The transverse-field Ising model on a polyhedron of 4 triangles, 2 quadrilaterals and 4 pentagons, at Γ = 1

With Pauli matrices on 12 sites, H = C − Γ Σ Xᵢ and C = Σ J ZᵢZⱼ over 20 bonds:
J = 2 on 1–2, 1–8, 2–3, 4–5, 4–11, 11–12
J = 1 on 3–9, 5–6, 6–7, 7–8, 9–10, 10–12
J = −1 on 1–7, 2–5, 3–4, 6–12, 7–12, 8–9, 8–10, 10–11
Bound the lowest energy E₀.

Bounds are rounded outwards (lower ones down, upper ones up), and the values g(b) are rounded down before they are summed. Errors come from the printed bounds.

C is least, −22, in 2 configurations, such as {2,5,8,9,10,11} down, which frustrates 6–7, 9–10. So −22 − 12×1 = −34 ≤ E₀ ≤ −22. Give each site half of its bonds' energy, of size at most ½Σ|J|. Xᵢ anticommutes with that, so E₀ ≥ −2×√(1² + 1.5²) − 4×√(1² + 2²) − 6×√(1² + 2.5²) ≥ −28.706. That ignores frustration. Sharing out only 0.75C, and bounding the rest by C's minimum, E₀ ≥ −0.25×22 − 2×√(1² + 1.125²) − 4×√(1² + 1.5²) − 6×√(1² + 1.875²) ≥ −28.472.

No off-diagonal element is positive, so E₀ ≥ min Hψ/ψ over configurations, for any ψ > 0 (Barta). Take ψ = r^(C/2) with r = 0.694. If flipping site i raises C by 2bᵢ, then Hψ/ψ = Σ g(bᵢ) with g(b) = −b/2 − 0.694ᵇ, which is at least −2.661 at b = 5, −2.232 at 4, −1.835 at 3, −1.482 at 2, −1.194 at 1, −1 at 0, −0.941 at −1, −1.077 at −2, −1.492 at −3, −2.311 at −4, −3.712 at −5. The worst configuration at 9 of the 21 values of C:
C | configurations | down spins of the worst | Hψ/ψ
−22 | 2 | {2,5,8,9,10,11} | 6g(5) + 2g(4) + 2g(2) + 2g(1) ≥ −25.782
−20 | 4 | {2,5,8,10,11} | 5g(5) + 2g(4) + g(3) + 2g(2) + g(1) + g(−1) ≥ −24.703
−18 | 8 | {2,5,6,8,10,11} | 4g(5) + 2g(4) + 2g(3) + 2g(2) + 2g(−1) ≥ −23.624
−8 | 212 | {5,6,8,10,11} | 2g(5) + 2g(4) + 2g(3) + g(1) + g(0) + 2g(−1) + g(−2) + g(−5) ≥ −22.321
−2 | 502 | {1,3,4,6,7,8} | 2g(5) + 2g(4) + 2g(1) + 2g(−1) + 2g(−2) + 2g(−5) ≥ −23.634
6 | 318 | {1,2,3,7,10} | 2g(3) + g(2) + 2g(1) + g(0) + g(−1) + g(−2) + g(−4) + 3g(−5) ≥ −24.005
12 | 76 | {1,2,3,8,10} | g(2) + 2g(1) + g(0) + 2g(−1) + g(−2) + g(−4) + 4g(−5) ≥ −24.988
14 | 50 | {1,2,3,8,9,10} | 2g(1) + 2g(0) + 2g(−1) + 2g(−4) + 4g(−5) ≥ −25.74
18 | 4 | {1,2,3,6,7,8} | 2g(−1) + 4g(−2) + 2g(−3) + 4g(−5) ≥ −24.022
The other 12 values of C give at least −24.45, so Barta's bound is E₀ ≥ −25.782.

The eigenvector certifies −24.17917 ≤ E₀ ≤ −24.17916. It has mean X ≈ 0.34, and weight ≈ 0.59 on the 2 minima of C. Optimized Barta and Rayleigh bounds, with sizes counted after symmetry, and errors from that upper end relative to the 2.17916 that it gains below −22:
  log ψ ∝ C (1 parameter): −25.779 (73%) and −23.434 (34%)
  a weight per bond (10 parameters, 0.1 s): −24.854 (31%) and −23.786 (18%)
  + ZᵢZⱼ at distance 2 (28 parameters, 0.3 s): −24.376 (9.0%) and −24.101 (3.6%)
  + all ZᵢZⱼ (36 parameters, 0.1 s): −24.336 (7.2%) and −24.123 (2.6%)
  + any function of each bᵢ (45 parameters, 0.8 s): −24.216 (1.7%) and −24.159 (0.93%)
Minimizing ⟨H⟩ subject only to ⟨O†O⟩ ≥ 0 needs no enumeration. It gives −24.564 (18%; 114 moments) with O spanned by 1 and single Paulis, −24.545 (17%; 288 moments) with bond ZZ too and −24.192 (0.59%; 2166 moments, 3 s) with all bond strings.

The two simple lower bounds at other fields, each retuned, with wC shared out among the sites and the rest bounded by C's minimum:
Γ | w | anticommutation ≥ | r | Barta ≥ | E₀ ≤
0.25 | 0.2 | −23.63 | 0.52 | −22.49 | −22.14
3 | 1 | −44.57 | 0.8505 | −42.60 | −39.51
10 | 1 | −122.87 | 0.9508 | −122.07 | −120.96